First hole band in a continuum model of twisted bilayer MoTe₂ at 2°, with a 2 meV bias

Take a moiré period of 10.1 nm and a mass of 0.6 mₑ, rounded so that a wave p = (h, j), in reciprocal vectors 60° apart, costs 33|p|² = 33(h² + hj + j²) meV. Summing over g = (1, 0), (−1, 1), (0, −1), and with illustrative couplings, one valley's holes see −30 Σ cos(g·r + 145°) + 1 in layer 1 and −30 Σ cos(g·r − 145°) − 1 in layer 2. Tunnelling out of layer 2 multiplies by −24 Σ exp(iq·r), over q = (−1/3, −1/3), (2/3, −1/3), (−1/3, 2/3). Bloch vector k has p = k + G + K in layer 1 and k + G − K in layer 2, with K = (1/3, 1/3). G is any reciprocal vector. With bands E₁(k) ≤ E₂(k) ≤ …, bound the first one's width W and the gap Δ = min E₂ − max E₁, and test whether the band is topological.

Bounds not marked as approximate are rounded outwards (lower ones down, upper ones up), scaled squared distances up and margins down. Percentages and bounds on W and Δ come from the printed numbers.

The potential is at least −82.6 and the tunnelling at most 72 in norm, so H ≥ 33|p|² − 154.6. Using that on the waves beyond a cutoff, in the Schur complement, gives a lower matrix to set against Ritz's. At Γ and ±K, combine each wave with its turns by 120°, which takes (1, 0) to (−1, 1), and by 240°, weighted by 1, ωᵐ and ω²ᵐ, with ω = exp(2πi/3). H conserves this rotation index m, and the waves with |p|² ≤ 1/3 give these small matrices:

k | m | layer: diagonal entry | size of coupling | lowest level ≤ | with more waves
Γ | 0 | 1: 11 + 1 − 30 cos 145° ≈ 36.575; 2: 11 − 1 − 30 cos 145° ≈ 34.575 | 48 | −12.43 | [−18.87, −18.86]
Γ | 1 | 1: 11 + 1 − 30 cos 265° ≈ 14.615; 2: 11 − 1 − 30 cos 265° ≈ 12.615 | 24 | −10.40 | [−26.26, −26.25]
Γ | 2 | 1: 11 + 1 − 30 cos 25° ≈ −15.19; 2: 11 − 1 − 30 cos 25° ≈ −17.19 | 24 | −40.21 | [−45.29, −45.28]
K | 0 | 1: 11 + 1 − 30 cos 145° ≈ 36.57; 2: −1 | 24√3 | −27.83 | [−43.92, −43.91]
K | 1 | 1: 11 + 1 − 30 cos 25° ≈ −15.189 | – | −15.18 | [−40.14, −40.13]
K | 2 | 1: 11 + 1 − 30 cos 265° ≈ 14.615 | – | 14.62 | [−20.44, −20.43]
−K | 0 | 1: 1; 2: 11 − 1 − 30 cos 145° ≈ 34.57 | 24√3 | −27.04 | [−42.52, −42.51]
−K | 1 | 2: 11 − 1 − 30 cos 25° ≈ −17.189 | – | −17.18 | [−41.79, −41.78]
−K | 2 | 2: 11 − 1 − 30 cos 265° ≈ 12.615 | – | 12.62 | [−20.65, −20.64]

In the whole zone |k| ≤ 1/√3, and one lower matrix serves for all levels below −33 if the omitted waves lie higher:

waves | omitted waves at least | upper − lower for E₁ and E₂ at the corners
24 | 33(√(13/3) − 1/√3)² − 154.6 ≈ −80 | no bound
42 | 33(√(19/3) − 1/√3)² − 154.6 ≈ −30 | up to about 723
72 | 33(√(31/3) − 1/√3)² − 154.6 ≈ 75 | up to about 0.017
108 | 33(√(49/3) − 1/√3)² − 154.6 ≈ 241 | up to about 0.00013

The rotations and a mirror with complex conjugation leave 1/6 of the zone, a triangle with corners Γ = (0, 0), K′ = (2/3, −1/3) and K = (1/3, 1/3) (K′ is equivalent to −K). Cut it into cells, and let μ ≤ E₁ be the lower matrix's least eigenvalue. For any point c, μ − 33|k − c|² is concave in k, so its least value at the corners bounds the whole cell. With rounded entries, four triangles give E₁ ≥ −46.32:

corners | μ there | c | 33 × squared distance to c | least difference
Γ, (1/3, −1/6), (1/6, 1/6) | −45.29, −44.49, −44.66 | (0.12, 0.01) | 0.52, 1.29, 1.13 | −45.81
(1/6, 1/6), (1/3, −1/6), K | −44.66, −44.49, −43.92 | (0.33, 0.07) | 0.67, 1.83, 2.32 | −46.32
(1/3, −1/6), (1/2, 0), K | −44.49, −43.84, −43.92 | (0.33, 0.07) | 1.83, 0.73, 2.32 | −46.32
(1/3, −1/6), K′, (1/2, 0) | −44.49, −42.52, −43.84 | (0.4, −0.1) | 0.44, 2.09, 0.99 | −44.93

From above, freeze each cell's lowest state at its centre. Its energy is convex in k, so the corners prove E₁ ≤ −41.50:

corners | frozen state's energy there
Γ, (1/3, −1/6), (1/6, 1/6) | −44.60, −43.84, −43.92
(1/6, 1/6), (1/3, −1/6), K | −44.40, −42.71, −41.50
(1/3, −1/6), (1/2, 0), K | −42.29, −43.44, −41.89
(1/3, −1/6), K′, (1/2, 0) | −43.51, −41.55, −42.81

E₂ is bounded from below like E₁, after adding to the lower matrix a large multiple of the projector on the centre's lowest state, which has rank one. Conversely, E₁ ≤ −45.2825 at Γ, E₁ ≥ −42.5160 at K′ and E₂ ≤ −41.7868 at −K, so Δ ≤ 0.7292 and W ≥ 2.7665. The slack is the distance to that, as a share of it. Now bisect the worst cell repeatedly, each half keeping its parent's bound if that is better. Here the corner values and distances aren't rounded.

triangles, at most | min E₁ ≥ | max E₁ ≤ | min E₂ ≥ | W ≤ | slack | time
4 | −46.28 | −41.50 | −42.23 | 4.78 | 73% | 0.4 s
16 | −45.310 | −42.511 | −41.791 | 2.799 | 1.2% | 1.5 s
64 | −45.2826 | −42.5119 | −41.7904 | 2.7707 | 0.15% | 3.0 s

So 2.7665 ≤ W ≤ 2.7707 and 0.7215 ≤ Δ ≤ 0.7292 meV. The band is isolated, with Δ/W ≥ 0.26, and has m = 2, 0 and 0 at Γ, K and −K. Up to sign, their sum is the Chern number modulo 3, so it isn't zero.

As the phase varies from its 145°, these are the lowest state's m and the least margin by which it lies below the next:

phase | Γ | K | −K
10° | 0, by 52 | 0, by 53 | 0, by 53
40° | 0, by 45 | 0, by 47 | 0, by 47
70° | 0, by 25 | 0, by 31 | 0, by 30
100° | 2, by 7.9 | 0, by 6.3 | 0, by 3.5
130° | 2, by 8.8 | 0, by 3.4 | 0, by 0.21
160° | 2, by 12 | 0, by 5.0 | 0, by 2.4

So bands 1 and 2 touch at Γ between 70 and 100°.